Sums of squares for the Kitaev chain in a field

Each cell n ∈ ℤ has two spins ½, with Pauli matrices (Xₙ, Yₙ, Zₙ) and (X′ₙ, Y′ₙ, Z′ₙ), and

H = Σₙ [−XₙX′ₙ − 0.5 Y′ₙYₙ₊₁ − 2 (Zₙ + Z′ₙ)].

Bound the ground-state energy per cell, e, by writing H as a constant plus squares.

Bounds are rounded outwards (lower ones down, upper ones up). Gaps come from the printed numbers.

Term by term, e ≥ −5.5. Anticommuting terms do better: (−X₁X′₁ − 0.5Y′₁Y₂ − 2Z′₁)² = 5.25, which leaves −2Z₁, so e ≥ −2 − √5.25 ≥ −4.292.

A square A†A has a nonnegative mean, and a Pauli string's lies in [−1, 1]. Write ≃ for equality once summed over translates.
A = 4 − 4Z₂ − Y′₁Y₂ − X₂X′₂ has A†A = 34 − 32Z₂ − 8Y′₁Y₂ − 8X₂X′₂ ≃ 34 − 32Z₁ − 8X₁X′₁ − 8Y′₁Y₂.
B = 4 − 4Z′₁ − X₁X′₁ has B†B = 33 − 32Z′₁ − 8X₁X′₁.
The summand of H is then ≃ 0.0625 A†A + 0.0625 B†B − 4.1875, so e ≥ −4.1875.

A better choice:
C = 8 − 8Z₂ − Y′₁Y₂ − 2X₂X′₂ has C†C = 133 − 128Z₂ − 16Y′₁Y₂ − 32X₂X′₂ ≃ 133 − 128Z₁ − 32X₁X′₁ − 16Y′₁Y₂.
D = 8 − 8Z′₁ − 2X₁X′₁ − Y′₁Y₂ has D†D = 133 − 128Z′₁ − 32X₁X′₁ − 16Y′₁Y₂.
The summand of H is then ≃ 0.015625 C†C + 0.015625 D†D − 4.15625, so e ≥ −4.15625.

Matrix-product states of bond dimension χ give e ≤ −4.152430 (χ = 2) and −4.152438 (χ = 4 to 32). From its unrounded means, the best has ⟨C†C⟩ = 0.122 and ⟨D†D⟩ = 0.122. With their weights these contribute 0.00191 + 0.00191 = 0.00382, which up to rounding is its excess over −4.15625. The best product state found has −4.000000, which puts the correlation energy at about 0.152438. Gaps to −4.152438 below are fractions of that.

A semidefinite program finds the best squares built from all strings, of limited length, in a window of sites (ordered 1, 1′, 2, …), with leftover terms of H bounded by their size:

most factors | most sites spanned | window | strings | e ≥ | gap | time
1 | 1 | 4 | 13 | −4.1552 | 1.8% | 0.01 s
1 | 1 | 12 | 37 | −4.1543 | 1.2% | 0.02 s
2 | 2 | 4 | 40 | −4.15332 | 0.58% | 0.02 s
2 | 2 | 10 | 112 | −4.152440 | 0.0013% | 0.2 s

So −4.152440 ≤ e ≤ −4.152438. The lower bound comes from the row (2, 2, 10), by a separate certificate that is not printed. The row (2, 2, 10) falls from −4.152440 to −4.152509 when the squares may not use Yₙ anywhere, −4.152509 without Y′ₙ, −4.152486 without X′ₙ and −4.152486 without Xₙ. Dropping XₙZ′ₙ, ZₙX′ₙ, ZₙY′ₙ or YₙZ′ₙ alone costs at most 0.000002. Other strings, which it uses no more than these, were not tested.

uncertified mean | best row's optimum | trial state
XₙX′ₙ | 0.239 | 0.239
Y′ₙYₙ₊₁ | 0.117 | 0.117
Zₙ | 0.964 | 0.964
Z′ₙ | 0.964 | 0.964